Consistent marginals for a spin-½ chain of period two with XXZ, XZX and YY terms

Each cell n ∈ ℤ has two spins ½, with Pauli matrices (Xₙ, Yₙ, Zₙ) and (X′ₙ, Y′ₙ, Z′ₙ), and

H = Σₙ [X′ₙXₙ₊₁Z′ₙ₊₁ − 1.5 X′ₙZₙ₊₁X′ₙ₊₁ − 2 YₙY′ₙ].

Bound the ground-state energy per cell, e, by requiring a cluster's density matrix to look translation invariant.

Gaps and percentages come from the printed, rounded numbers.

On the consecutive sites 1, 1′, 2, 2′, 3, 3′ (written 1…3′), sharing each term equally among its copies gives

K = (1/2) (X′₁X₂Z′₂ + X′₂X₃Z′₃) − (3/4) (X′₁Z₂X′₂ + X′₂Z₃X′₃) − (2/3) (Y₁Y′₁ + Y₂Y′₂ + Y₃Y′₃),

whose translates add up to H. The sectors of K begin at −2.12512 for even parity of the number of steps down from all spins up and −2.12512 for odd. The lowest is a root of 432λ⁴ + 1152λ³ − 372λ² − 2384λ − 1141. So e ≥ −2.1252 (bounds are verified and rounded outwards). Averaged over translations, the true state has the same reduced density matrix (marginal) on sites 1…2′ and on 2…3′, and minimizing ⟨K⟩ under that condition raises the bound to −2.0857. To see what matters, each row below requires one more operator to have the same mean on all its copies in the cluster. Each was picked for its gain and simplicity, from up to 13 tried at that step.

operator | copies' means in the previous optimal density matrix | e ≥ | part of the full gain so far
YₙY′ₙ | 0.89, 0.80, 1.00 | −2.0890 | 92%
X′ₙZₙ₊₁X′ₙ₊₁ | 0.385, 0.360 | −2.0857 | 100%

The multipliers of these conditions add terms that cancel between translates. Rounded, they give the certificate

K′ = 0.5 X′₁X₂Z′₂ + 0.5 X′₂X₃Z′₃ − 0.525 X′₁Z₂X′₂ − 0.975 X′₂Z₃X′₃ − 0.13 Y₁Y′₁ − 1.565 Y₂Y′₂ − 0.305 Y₃Y′₃.

The sectors of K′ begin at −2.0858 for even parity and −2.0858 for odd. So e ≥ −2.0858. The last row's −2.0857 uses the multipliers before rounding, in a separate certificate.

On sites 1′…4′, equal shares give −2.2364, and equal marginals on 1′…3′ and on 2′…4′ give −2.08441.

operator | copies' means in the previous optimal density matrix | e ≥ | part of the full gain so far
X′ₙZₙ₊₁X′ₙ₊₁ | 1.00, 0.48, 0.35 | −2.1375 | 65%
YₙY′ₙ | 0.80, 0.82, 1.00 | −2.0855 | 99%

Rounded, the multipliers of these conditions give

K″ = 0.3 X′₁X₂Z′₂ + 0.4 X′₂X₃Z′₃ + 0.3 X′₃X₄Z′₄ − 0.3 X′₁Z₂X′₂ − 0.6 X′₂Z₃X′₃ − 0.6 X′₃Z₄X′₄ − 0.9 Y₂Y′₂ − 0.9 Y₃Y′₃ − 0.2 Y₄Y′₄.

The sectors of K″ begin at −2.09514 for even parity and −2.09514 for odd. So e ≥ −2.0952. The last row's −2.0855 uses the multipliers before rounding, and the full −2.08441 uses all the conditions, in separate certificates.

Matrix-product states of bond dimension χ give e ≤ −2.08349 (χ = 2) and −2.08403 (χ = 4 to 32). The best product state found has −2.00000, so the correlation energy is about 0.08403. The table's three lower bounds impose no condition, equal means for the terms of H, and equal marginals. The gap from the third to −2.08403 is given relative to the correlation energy.

best cluster tried of each length | states | no condition | terms of H | marginals | gap | time
1′, 2, 2′ | 8 | −2.5 | −2.5 | −2.5 | 495% | 0.02 s
1…2′ | 16 | −2.119 | −2.0940 | −2.0940 | 12% | 0.3 s
1′…3′ | 32 | −2.310 | −2.0867 | −2.0867 | 3.2% | 0.02 s
1…3′ | 64 | −2.1252 | −2.0857 | −2.0857 | 2.0% | 0.04 s
1′…4′ | 128 | −2.2364 | −2.08451 | −2.08441 | 0.45% | 0.1 s
1…4′ | 256 | −2.119 | −2.08439 | −2.08428 | 0.30% | 0.6 s

Hence −2.08428 ≤ e ≤ −2.08403. The lower bound comes from the marginals on sites 1…4′, by a separate certificate that is not printed. On sites 1…4′, operators outside H close 31% of the gap left at −2.08439.

uncertified mean | optimum on 6 spins | on 8 | trial state
X′ₙXₙ₊₁Z′ₙ₊₁ | 0.303 | 0.304 | 0.305
X′ₙZₙ₊₁X′ₙ₊₁ | 0.363 | 0.358 | 0.357
YₙY′ₙ | 0.922 | 0.925 | 0.926

With coefficient g on O = YₙY′ₙ, equal marginals within sites 1′…4′ and freshly optimized trial states with χ ≤ 16 give:

g | e ≥ | e ≤ | product state | gap | ⟨O⟩ at the optimum | in the trial state
−0.5 | −1.581057 | −1.581023 | −1.500000 | 0.042% | −0.285 | −0.285
−1 | −1.500001 | −1.499999 | −1.500000 | too little correlation energy | 0.000 | 0.000
−2 | −2.08441 | −2.08403 | −2.00000 | 0.45% | 0.925 | 0.926
−3 | −3.046746 | −3.046721 | −3.000000 | 0.054% | 0.980 | 0.981
−4 | −4.033243 | −4.033238 | −4.000000 | 0.015% | 0.991 | 0.991